Finite-size gap criteria for a 4-state chain with a matrix-product ground state

On an infinite chain with the states |0⟩, |1⟩, |2⟩, |3⟩, Ω has amplitudes ⋯A(s₁)A(s₂)⋯, where
A(0) = [[0,1], [2,0]]
A(1) = [[0,1], [−2,0]]
A(2) = [[1,0], [0,−1]]
A(3) = [[2,0], [0,2]]
In H = Σhᵢ, each h projects 2 adjacent sites on the kernel of their density matrix in Ω. Bound the bulk gap Δ.

All bounds are rounded outwards (lower ones down, upper ones up). The percentage after “at least” comes from the printed bounds, and is rounded down.

The entries of A(s₁)A(s₂) give the 2-site states that occur in Ω:
(1,1): 2|00⟩ − 2|01⟩ + 2|10⟩ − 2|11⟩ + |22⟩ + 2|23⟩ + 2|32⟩ + 4|33⟩
(1,2): −|02⟩ + 2|03⟩ − |12⟩ + 2|13⟩ + |20⟩ + |21⟩ + 2|30⟩ + 2|31⟩
(2,1): 2|02⟩ + 4|03⟩ − 2|12⟩ − 4|13⟩ − 2|20⟩ + 2|21⟩ + 4|30⟩ − 4|31⟩
(2,2): 2|00⟩ + 2|01⟩ − 2|10⟩ − 2|11⟩ + |22⟩ − 2|23⟩ − 2|32⟩ + 4|33⟩
They span 4 of 16 dimensions. Products of length 1 span all 2×2 matrices and 2 sites have exactly 4 zero-energy states. So on any longer stretch those differ only by their end indices, and Ω is the infinite chain's only one. The range of h is the orthogonal complement, spanned by these orthogonal vectors (squared norms in brackets):
φ₁ = |00⟩ + |11⟩ (2); φ₂ = |00⟩ − |11⟩ − |33⟩ (3); φ₃ = |00⟩ − |11⟩ − 12|22⟩ + 2|33⟩ (150)
φ₄ = |01⟩ + |10⟩ (2); φ₅ = |23⟩ − |32⟩ (2); φ₆ = |01⟩ − |10⟩ + |23⟩ + |32⟩ (4)
φ₇ = |02⟩ + |20⟩ (2); φ₈ = |13⟩ − |31⟩ (2); φ₉ = 2|02⟩ + |13⟩ − 2|20⟩ + |31⟩ (10)
φ₁₀ = |03⟩ − |30⟩ (2); φ₁₁ = |12⟩ + |21⟩ (2); φ₁₂ = |03⟩ + 2|12⟩ − 2|21⟩ + |30⟩ (10)

H² is H plus anticommutators, and only those of overlapping terms can be negative. Projectors obey {h₁,h₂} ≥ −c(h₁ + h₂), where c² is the largest eigenvalue x < 1 of h₁h₂. Its distinct blocks with such an x above 0:
On the 16 states connected to |000⟩ h₁ and h₂ have ranks 12 and 12; (10000x − 81)(100x − 9)²(x − 1)⁹ = 0; x = 9/100
So c ≤ 0.3: H² ≥ (1 − 2c)H gives Δ ≥ 2/5.

Finite-size criteria. Let εₘ be the least nonzero level of m consecutive terms. Here ε₂ ≥ 7/10, so for weights wⱼ the translates of (Σwⱼhⱼ)² sum to at least ε₂(Σwⱼ)²H/2, by Cauchy–Schwarz. That sum counts the products of terms n apart with weight qₙ = Σwⱼwⱼ₊ₙ. Compared with q₁H², it lacks only products of commuting terms, which are ≥ 0, and h² = h bounds its excess.
Knabe's flat weights: w = (1, 1), q = (2, 1), so H² + H ≥ (2²/2)·7/10H, and Δ ≥ 2/5.

The transfer map E(X) = ΣA(s)XA(s)ᵀ is [[5,2], [8,5]] on X₁₁,X₂₂ and 3 on X₁₂ (likewise transposed). From (x − 1)(x − 3)²(x − 9) = 0 its top eigenvalue is λ = 9, with left eigenvector L = diag(2, 1) and right R = diag(1, 2). The next in modulus is 3, so the correlation length is 0.910.

Upper bound. Superpose, with phases zˣ = e^(ikx), the states in which site x has B in place of A, where B(0) = e₁₁, B(1) = −e₂₂, B(2) = −e₂₁, B(3) = e₁₂ in matrix units eᵢⱼ. A term of H feels only the copies with B under it, and each φ with N ≠ 0 contributes:
φ | N = ⟨φ|BA + zAB⟩ | tr(N†LNR)/‖φ‖²
φ₁ | (1−z)e₁₂ + (2+2z)e₂₁ | 8
φ₂ | (−1−z)e₁₂ + (−2+2z)e₂₁ | 16/3
φ₃ | (5+5z)e₁₂ + (10−10z)e₂₁ | 8/3
φ₄ | (1−z)e₁₂ + (−2−2z)e₂₁ | 8
φ₅ | (1+z)e₁₂ + (−2+2z)e₂₁ | 8
φ₇ | e₁₁ − e₂₂ | 2
φ₈ | 2e₁₁ − 2e₂₂ | 8
φ₉ | −4ze₁₁ − 4ze₂₂ | 32/5
φ₁₀ | −2ze₁₁ + 2ze₂₂ | 8
φ₁₁ | −ze₁₁ + ze₂₂ | 2
φ₁₂ | 4e₁₁ + 4e₂₂ | 32/5
The sum 324/5, over λ²tr(LR) = 324, is the energy per site: 1/5 at k = 0. Copies 0,1,2,3 sites apart overlap by 1/4, 1/12, 1/36, 1/108, and the Fourier sum of all overlaps is the squared norm per site, 1/2. So Δ ≤ 2/5. The single mode Σₓe^(ikx)(Oₓ − ⟨O⟩)Ω with O = |3⟩⟨0| and k = 0 gives 314/525. Optimizing B on 1, 2, 3, 4 sites (12, 48, 192, 768 parameters, 4 s) gives Δ ≤ 2/5, 2/5, 2/5, 2/5 at k = 0.

The lower bounds from each length follow. A semidefinite program also finds a γ for which H² − γH splits into positive m-term pieces and positive distant products, so Δ ≥ γ.
m | largest matrix | εₘ ≥ | Knabe | unknowns in the program | γ | seconds
2 | 16 | 7/10 | 2/5 | 24 | 0.400000 | 0.03
3 | 64 | 0.5757 | 0.363 | – | not run | 0.01
4 | 256 | 0.5145 | 0.352 | – | not run | 0.1

So Δ = 2/5 exactly. The level ε₄ exceeds Δ by at least 28%.

Multiplying A(2) by t and rebuilding h gives these brackets, from γ on 2 terms and B on 3 sites:
t | correlation length | Δ
1/3 | 1.36 | 0.0768 to 0.212
1/2 | 1.27 | 0.152 to 0.242
1 | 0.910 | 0.400 to 0.400
2 | 0.910 | 0.399 to 0.401
3 | 1.57 | 0.164 to 0.173